Three-spin clusters in a Heisenberg magnet on a wheel with six spokes

Site i has spin sᵢ and spin vector Sᵢ (ħ = 1). Enclose the lowest eigenvalue E₀ of
  (a) H = 2S₁·S₂ + 2S₁·S₆ + 3S₁·S₇ + 2S₂·S₃ + 3S₂·S₇ + 2S₃·S₄ + 3S₃·S₇ + 2S₄·S₅ + 3S₄·S₇ + 2S₅·S₆ + 3S₅·S₇ + 3S₆·S₇, with all spins 1/2
  (b) H = 6S₁·S₂ + 6S₁·S₆ + 4S₁·S₇ + 3S₂·S₃ + 4S₂·S₇ + 6S₃·S₄ + 4S₃·S₇ + 6S₄·S₅ + 4S₄·S₇ + 4S₅·S₆ + 6S₅·S₇ + 6S₆·S₇, with all spins 1/2

Bounds are rounded outwards (lower ones down, upper ones up). Percentages come from the rounded numbers as printed.

(a) Giving each term its own lowest eigenvalue, E₀ ≥ −45/2. On the doublets of three spins ½, the swaps 2Sᵢ·Sⱼ + ½ act as reflections in mirrors 60° apart. So a cluster with couplings u, v, w has the levels −(u + v + w)/4 ± R/2, with R² = u² + v² + w² − uv − uw − vw, and a quartet at (u + v + w)/4. Split H into these parts:
  (1/2)S₁·S₂ + (1/2)S₁·S₆ has R² = 1/4 + 1/4 − 1/4 = 1/4, minimum −1/2
  (3/2)S₁·S₂ + (3/2)S₁·S₇ + (3/2)S₂·S₇ has R² = 9/4 + 9/4 + 9/4 − 9/4 − 9/4 − 9/4 = 0, minimum −9/8
  (3/2)S₁·S₆ + (3/2)S₁·S₇ + (3/2)S₆·S₇ has R² = 0, minimum −9/8
  (1/2)S₂·S₃ + (1/2)S₃·S₄ has R² = 1/4, minimum −1/2
  (3/2)S₂·S₃ + (3/2)S₂·S₇ + (3/2)S₃·S₇ has R² = 0, minimum −9/8
  (3/2)S₃·S₄ + (3/2)S₃·S₇ + (3/2)S₄·S₇ has R² = 0, minimum −9/8
  (1/2)S₄·S₅ + (1/2)S₅·S₆ has R² = 1/4, minimum −1/2
  (3/2)S₄·S₅ + (3/2)S₄·S₇ + (3/2)S₅·S₇ has R² = 0, minimum −9/8
  (3/2)S₅·S₆ + (3/2)S₅·S₇ + (3/2)S₆·S₇ has R² = 0, minimum −9/8
The shared terms add up: 1/2 + 3/2 = 2 for S₁·S₂, S₁·S₆, S₂·S₃, S₃·S₄, S₄·S₅, S₅·S₆; 3/2 + 3/2 = 3 for S₁·S₇, S₂·S₇, S₆·S₇, S₃·S₇, S₄·S₇, S₅·S₇. So E₀ ≥ −33/4 = −8.25.

For an upper bound, take 5a − 2b + 2c + 2d, where a = (1,2)(3,7)(4,5), b = (1,2)(3,6)(4,7), c = (2,7)(3,6)(4,5), d = (1,6)(2,3)(4,7) are products of singlets (↑↓ − ↓↑)/√2, with the free spin up. Between two of them, Sᵢ·Sⱼ is −3/4 or 3/4 times the overlap if their bonds link i to j in an odd or even number of steps, and otherwise 0. So
  ⟨a|H|a⟩ = (3/4)(−2 − 3 − 2) = −21/4
  ⟨a|b⟩ = 1/4, ⟨a|H|b⟩ = (3/16)(−2 + 2 − 3 − 2 − 3 + 2 + 3 + 3) = 0
  ⟨a|c⟩ = −1/4, ⟨a|H|c⟩ = (−3/16)(−2 + 2 + 3 + 2 − 3 − 3 − 2 + 3) = 0
  ⟨a|d⟩ = −1/8, ⟨a|H|d⟩ = (−3/32)(−2 − 2 − 3 − 2 + 3 + 2 − 3 − 2 − 3 + 2 + 3 + 3) = 3/8
  ⟨b|H|b⟩ = (3/4)(−2 − 3) = −15/4
  ⟨b|c⟩ = −1/4, ⟨b|H|c⟩ = (−3/16)(−2 + 3 − 3 − 2 − 3 + 3) = 3/4
  ⟨b|d⟩ = −1/2, ⟨b|H|d⟩ = (−3/8)(−2 − 2 − 2 − 3) = 27/8
  ⟨c|H|c⟩ = (3/4)(−3 − 2) = −15/4
  ⟨c|d⟩ = 1/8, ⟨c|H|d⟩ = (3/32)(−2 − 2 + 3 − 2 − 3 − 2 + 3 − 2 − 3 − 2 + 3 − 3) = −9/8
  ⟨d|H|d⟩ = (3/4)(−2 − 2 − 3) = −21/4
and ⟨H⟩ = [25·(−21/4) + 20·(3/8) + 4·(−15/4) − 8·(3/4) − 8·(27/8) + 4·(−15/4) + 8·(−9/8) + 4·(−21/4)]/[25 − 20·(1/4) + 20·(−1/4) + 20·(−1/8) + 4 − 8·(−1/4) − 8·(−1/2) + 4 + 8·(1/8) + 4] = −289/42 ≤ −6.8809.

Hence −8.25 ≤ E₀ ≤ −6.8809, a gap of 20% of the trial energy's depth below the spectrum's mean (at 0). Numerically (uncertified) E₀ ≈ −7.2361, so the lower bound has 74% of the slack.

(b) Term by term, E₀ ≥ −177/4. Split H into these parts:
  (1/3)S₁·S₂ + (1/3)S₂·S₃ has R² = 1/9 + 1/9 − 1/9 = 1/9, minimum −1/3
  (23/6)S₁·S₂ + (23/6)S₁·S₆ has R² = 529/36 + 529/36 − 529/36 = 529/36, minimum −23/6
  (11/6)S₁·S₂ + (11/6)S₁·S₇ + (11/6)S₂·S₇ has R² = 121/36 + 121/36 + 121/36 − 121/36 − 121/36 − 121/36 = 0, minimum −11/8
  (13/6)S₁·S₆ + (13/6)S₁·S₇ + (13/6)S₆·S₇ has R² = 169/36 + 169/36 + 169/36 − 169/36 − 169/36 − 169/36 = 0, minimum −13/8
  (1/2)S₂·S₃ + (1/2)S₃·S₄ has R² = 1/4, minimum −1/2
  (13/6)S₂·S₃ + (13/6)S₂·S₇ + (13/6)S₃·S₇ has R² = 0, minimum −13/8
  (11/3)S₃·S₄ + (11/3)S₄·S₅ has R² = 121/9 + 121/9 − 121/9 = 121/9, minimum −11/3
  (11/6)S₃·S₄ + (11/6)S₃·S₇ + (11/6)S₄·S₇ has R² = 0, minimum −11/8
  (1/6)S₄·S₅ + (1/6)S₅·S₆ has R² = 1/36 + 1/36 − 1/36 = 1/36, minimum −1/6
  (13/6)S₄·S₅ + (13/6)S₄·S₇ + (13/6)S₅·S₇ has R² = 0, minimum −13/8
  (23/6)S₅·S₆ + (23/6)S₅·S₇ + (23/6)S₆·S₇ has R² = 529/36 + 529/36 + 529/36 − 529/36 − 529/36 − 529/36 = 0, minimum −23/8
Here 1/3 + 23/6 + 11/6 = 6 for S₁·S₂; 1/3 + 1/2 + 13/6 = 3 for S₂·S₃; 23/6 + 13/6 = 6 for S₁·S₆; 11/6 + 13/6 = 4 for S₁·S₇, S₂·S₇, S₄·S₇; 13/6 + 23/6 = 6 for S₆·S₇, S₅·S₇; 1/2 + 11/3 + 11/6 = 6 for S₃·S₄; 13/6 + 11/6 = 4 for S₃·S₇; 11/3 + 1/6 + 13/6 = 6 for S₄·S₅; 1/6 + 23/6 = 4 for S₅·S₆. So E₀ ≥ −19.

For an upper bound, take 3a + 5b − 3c − 2d, where a = (1,2)(3,4)(5,7), b = (1,6)(3,4)(5,7), c = (1,2)(3,7)(4,5), d = (1,6)(2,5)(4,7). So
  ⟨a|H|a⟩ = (3/4)(−6 − 6 − 6) = −27/2
  ⟨a|b⟩ = 1/2, ⟨a|H|b⟩ = (3/8)(−6 − 6 − 6 − 6) = −9
  ⟨a|c⟩ = −1/2, ⟨a|H|c⟩ = (−3/8)(−6 − 6 − 4 − 6 + 4 − 6) = 9
  ⟨a|d⟩ = 1/8, ⟨a|H|d⟩ = (3/32)(−6 − 6 − 4 + 3 + 4 − 6 + 4 + 6 − 4 − 4 − 6 + 6) = −39/32
  ⟨b|H|b⟩ = (3/4)(−6 − 6 − 6) = −27/2
  ⟨b|c⟩ = −1/4, ⟨b|H|c⟩ = (−3/16)(−6 − 6 − 6 − 4 − 6 + 4 − 6) = 45/8
  ⟨b|d⟩ = 1/4, ⟨b|H|d⟩ = (3/16)(−6 + 3 + 4 − 6 + 4 + 6 − 4 − 6) = −15/16
  ⟨c|H|c⟩ = (3/4)(−6 − 4 − 6) = −12
  ⟨c|d⟩ = 1/8, ⟨c|H|d⟩ = (3/32)(−6 − 6 + 4 + 3 − 4 + 6 − 4 − 6 − 4 − 4 + 6 − 6) = −63/32
  ⟨d|H|d⟩ = (3/4)(−6 − 4) = −15/2
and ⟨H⟩ = [9·(−27/2) + 30·(−9) − 18·9 − 12·(−39/32) + 25·(−27/2) − 30·(45/8) − 20·(−15/16) + 9·(−12) + 12·(−63/32) + 4·(−15/2)]/[9 + 30·(1/2) − 18·(−1/2) − 12·(1/8) + 25 − 30·(−1/4) − 20·(1/4) + 9 + 12·(1/8) + 4] = −792/49 ≤ −16.1632.

Hence −19 ≤ E₀ ≤ −16.1632, a gap of 18% of the trial energy's depth below the spectrum's mean (at 0). Numerically E₀ ≈ −16.9361, so the lower bound has 73% of the slack.